Two strictly correlated electrons in a triple dot

In the continuous plane, the density ρ is a sum of normalized Gaussians ∝ exp(−a|r − R|²) with centres R on the z axis: weight 1 with a = 1 at z = 0, weight 0.25 with a = 2 at z = 2.5 and weight 0.75 with a = 1 at z = 4.5. At distance d the two electrons repel with 1/d. V is the least mean repulsion of any plan, a joint distribution of their positions with density ρ.

Bounds on V are rounded outwards (lower ones down, upper ones up). Percentages come from the printed numbers.

Let s be the distance from the z axis. Each electron has ⟨z⟩ = 2, a variance of 4.844 in z, and ⟨s²⟩ = 0.4688. The mean d² is at most 4(4.844 + 0.4688), which would need a fixed centre of mass. As 1/d is falling and convex in d², V ≥ 0.2169, which misses by 8.7% of V (in percentages, the best upper bound below stands for V). Independent electrons would repel by 0.711 (uncertified).

Putting them on opposite sides of the axis keeps ρ and maximizes d² = (z − z′)² + (s + s′)², which leaves a transport problem in the half-plane of (z, s). On a mesh, a plan that pairs cells gives an upper bound. A bilinear Kantorovich potential with u(r) + u(r′) ≤ 1/d everywhere gives V ≥ ∫ρu. Both allow for the curvature of 1/d, at most 2/d³, inside the cells, and for the density beyond the mesh.
cells | V ≥ | V ≤ | gap/V | time
18×6 | 0.2264 | 0.2398 | 5.6% | 0.1 s
30×10 | 0.2349 | 0.2383 | 1.4% | 0.3 s
48×16 | 0.23687 | 0.23784 | 0.41% | 3 s
72×24 | 0.23729 | 0.23770 | 0.17% | 42 s
108×36 | 0.237451 | 0.237627 | 0.074% | 510 s

Moving the dots, with their shapes fixed (72×24 cells):
centres | V ≥ | V ≤
0, 0.625, 1.125 | 0.5178 | 0.5197
0, 1.25, 2.25 | 0.3943 | 0.3955
0, 3.75, 6.75 | 0.1654 | 0.1657

The rest is uncertified, from the finest mesh. For an electron at a given z, the table has the density per unit length, the mean number to its left, its partner's mean position and distance, u on and off the axis, and half the Hartree potential on the axis, which an independent partner would give. Only the potentials' slopes are comparable.
z | per length | number to the left | partner's z | distance | u, s = 0 | u, s = 0.5 | ½v_H
−1 | 0.21 | 0.08 | 2.5 | 3.6 | 0.099 | 0.095 | 0.68
−0.5 | 0.44 | 0.24 | 3.3 | 4.0 | 0.132 | 0.129 | 0.90
0 | 0.56 | 0.50 | 4.2 | 4.4 | 0.157 | 0.154 | 1.02
0.5 | 0.44 | 0.76 | 4.7 | 4.5 | 0.181 | 0.178 | 0.95
1 | 0.21 | 0.92 | 5.0 | 4.5 | 0.204 | 0.201 | 0.77
1.5 | 0.09 | 0.99 | 4.9 | 4.4 | 0.228 | 0.223 | 0.66
2 | 0.13 | 1.04 | −1.1 | 3.6 | 0.225 | 0.214 | 0.68
2.5 | 0.21 | 1.13 | −0.8 | 3.6 | 0.187 | 0.179 | 0.73
3 | 0.17 | 1.22 | −0.6 | 3.8 | 0.150 | 0.144 | 0.71
3.5 | 0.18 | 1.30 | −0.3 | 4.1 | 0.118 | 0.114 | 0.72
4 | 0.33 | 1.43 | −0.1 | 4.4 | 0.090 | 0.087 | 0.81
4.5 | 0.42 | 1.62 | 0.2 | 4.5 | 0.065 | 0.062 | 0.84
5 | 0.33 | 1.82 | 0.6 | 4.6 | 0.041 | 0.039 | 0.74
5.5 | 0.16 | 1.94 | 1.0 | 4.6 | 0.018 | 0.016 | 0.56

The plan has a correlation coefficient of −0.70 along the axis and −0.89 across it. Its mean d² is 18.20, against the limit of 21.3, and d has mean 4.248 and spread 0.39. With 0.96 electrons below z = 1.25, both lie on one side of it with probability 0.04; the least possible is 0.04, and independence gives 0.50.